Hydrogen in a hard sphere with a field gradient, a rhombic field and a magnetic field

In atomic units and without spin, H = ½(p + A)² − 1/r + 0.02(2z² − x² − y²) + 0.06(x² − y²), with A = 0.1(−y, x, 0), in the continuum ball r < 4, with ψ = 0 at its wall. Enclose E, the lowest level with L_z ≡ 0 mod 2 and odd parity in z. Levels are counted within that sector.

Bounds are rounded outwards (lower ones and floors down, upper ones up). Gaps come from the printed numbers.

Split off U = 0.02(2z² − x² − y²) + 0.06(x² − y²) + 0.005(x² + y²), which is at least −0.32 − 0.96 = −1.28 in the ball. The rest, including 0.1L_z, separates, and local energies bound its first levels:
level | orbital (m) | at least | with U = −1.28
1 | 2p (0) | 0.1435 | −1.1365
2 | 4f (−2) | 0.9430 | −0.3370
3 | 4f (0) | 1.1430 | −0.1370
4 | 3p (0) | 1.2615 | −0.0185
5 | 4f (2) | 1.3430 | 0.0630
6 | 6h (−4) | 1.9869 | 0.7069
7 | 6h (−2) | 2.1869 | 0.9069
8 | 6h (0) | 2.3869 | 1.1069

Try f = r(4 − r)Y(1, 0), where Y(ℓ, m) are normalized spherical harmonics with Condon–Shortley signs.
  (2z² − x² − y²)Y(1, 0) = r²[(4/5)Y(1, 0) + (6√21/35)Y(3, 0)], and ⟨r²⟩ = 20/3.
  (x² − y²)Y(1, 0) = r²[(√70/35)Y(3, 2) + (√70/35)Y(3, −2)], and ⟨r²⟩ = 20/3.
  (x² + y²)Y(1, 0) = r²[(2/5)Y(1, 0) − (2√21/35)Y(3, 0)], and ⟨r²⟩ = 20/3.
With ⟨½p²⟩ = 21/32 and ⟨1/r⟩ = 7/16, E ≤ 0.65625 − 0.4375 + 8/75 + 1/75 ≤ 0.3388, and the variance is 0.2452. Temple's bound E ≥ ⟨H⟩ − variance/(ρ − ⟨H⟩) needs a floor ρ under level 2 but above ⟨H⟩, and −0.3370 is too low.

To raise it, replace U by sU − 1.28(1 − s), so that every level rises with s. A floor ρ for one level then stays valid at larger s. There, each negative root of (H − ρ)v = μ(H − ρ)²v in a basis gives a floor ρ + 1/μ for one of the levels below (Lehmann). With 280 polynomials, and each s chosen beforehand from their Ritz values:
s | floor used | new floors, from level 1 | seconds, given the matrices
0.1 | 1.1069 for level 8 | −0.9994, −0.2075, 0.0002, 0.1194, 0.1946, 0.8322, 1.0422 | 0.03
0.25 | 1.0422 for level 7 | −0.7948, −0.0170, 0.2031, 0.3264, 0.3957, 1.0180 | 0.02
0.65 | 1.0180 for level 6 | −0.2552, 0.4708, 0.7246, 0.8843, 0.9482 | 0.03
0.75 | 0.8843 for level 4 | −0.1218, 0.5889, 0.8513 | 0.03
0.95 | 0.8513 for level 3 | 0.1427, 0.8212 | 0.03
With ρ = 0.8212 as the floor for level 2, the single function f gives about 0.33875 − 0.2452/0.4825, so E ≥ −0.17. Two orthogonal functions, each normalized, do better:
function | row of H | row of H² | coefficient
r(4 − r)Y(1, 0) | 0.3387, 0.3705 | 0.35995, 1.15750 | 5
r(4 − r)(r − 5/2)Y(1, 0) | 0.3705, 1.5951 | 1.15750, 5.05228 | −1
That mixture has ⟨H⟩ ≈ 6.3576/26 ≈ 0.2445, ⟨H²⟩ ≈ 2.47603/26 ≈ 0.09523 and variance 0.0354, so 0.183 ≤ E ≤ 0.245.

Lehmann's lower bound is Temple's for the best mixture. Here it and Ritz's upper bound use polynomials in r, x, y and z that vanish at the wall, and Δ ≈ 0.670 is the distance to level 2.
degree | functions | Lehmann from 0.8212 | Ritz | gap/Δ | seconds, given the matrices
2 | 1 | −0.17 | 0.34 | 0.76 | 0.004
3 | 2 | 0.185 | 0.238 | 0.079 | 0.003
4 | 6 | 0.201 | 0.216 | 0.022 | 0.005
5 | 10 | 0.2072 | 0.2094 | 0.0033 | 0.003
6 | 19 | 0.20765 | 0.20865 | 0.0015 | 0.006
8 | 44 | 0.208354 | 0.208394 | 6.0e-5 | 0.009
10 | 85 | 0.20838981 | 0.20839018 | 5.5e-7 | 0.01
The first floor, −0.3370, is below E itself.

The best function has ⟨2z² − x² − y²⟩ ≈ 2.98 (f has 5.33), ⟨x² − y²⟩ ≈ −0.679 (f has 0) and ⟨x² + y²⟩ ≈ 2.44 (f has 2.67), and its largest weights are 0.9655 on Y(1, 0), 0.0163 on Y(3, −2), 0.0110 on Y(3, 0), 0.0068 on Y(3, 2) and 1.7e-4 on Y(5, −4) (uncertified).

Scaling the applied fields:
factor | steps in s | level 2's floor before | after | lower | upper
0.1 | 2 | 0.9950 | 1.0760 | 0.151679 | 0.151680
0.3 | 1 | 0.6990 | 1.0662 | 0.167047 | 0.167048
0.7 | 3 | 0.1070 | 0.9593 | 0.193441 | 0.193442
1 | 5 | −0.3370 | 0.8212 | 0.208389 | 0.208391
1.3 | 7 | −0.7810 | 0.7246 | 0.217501 | 0.217502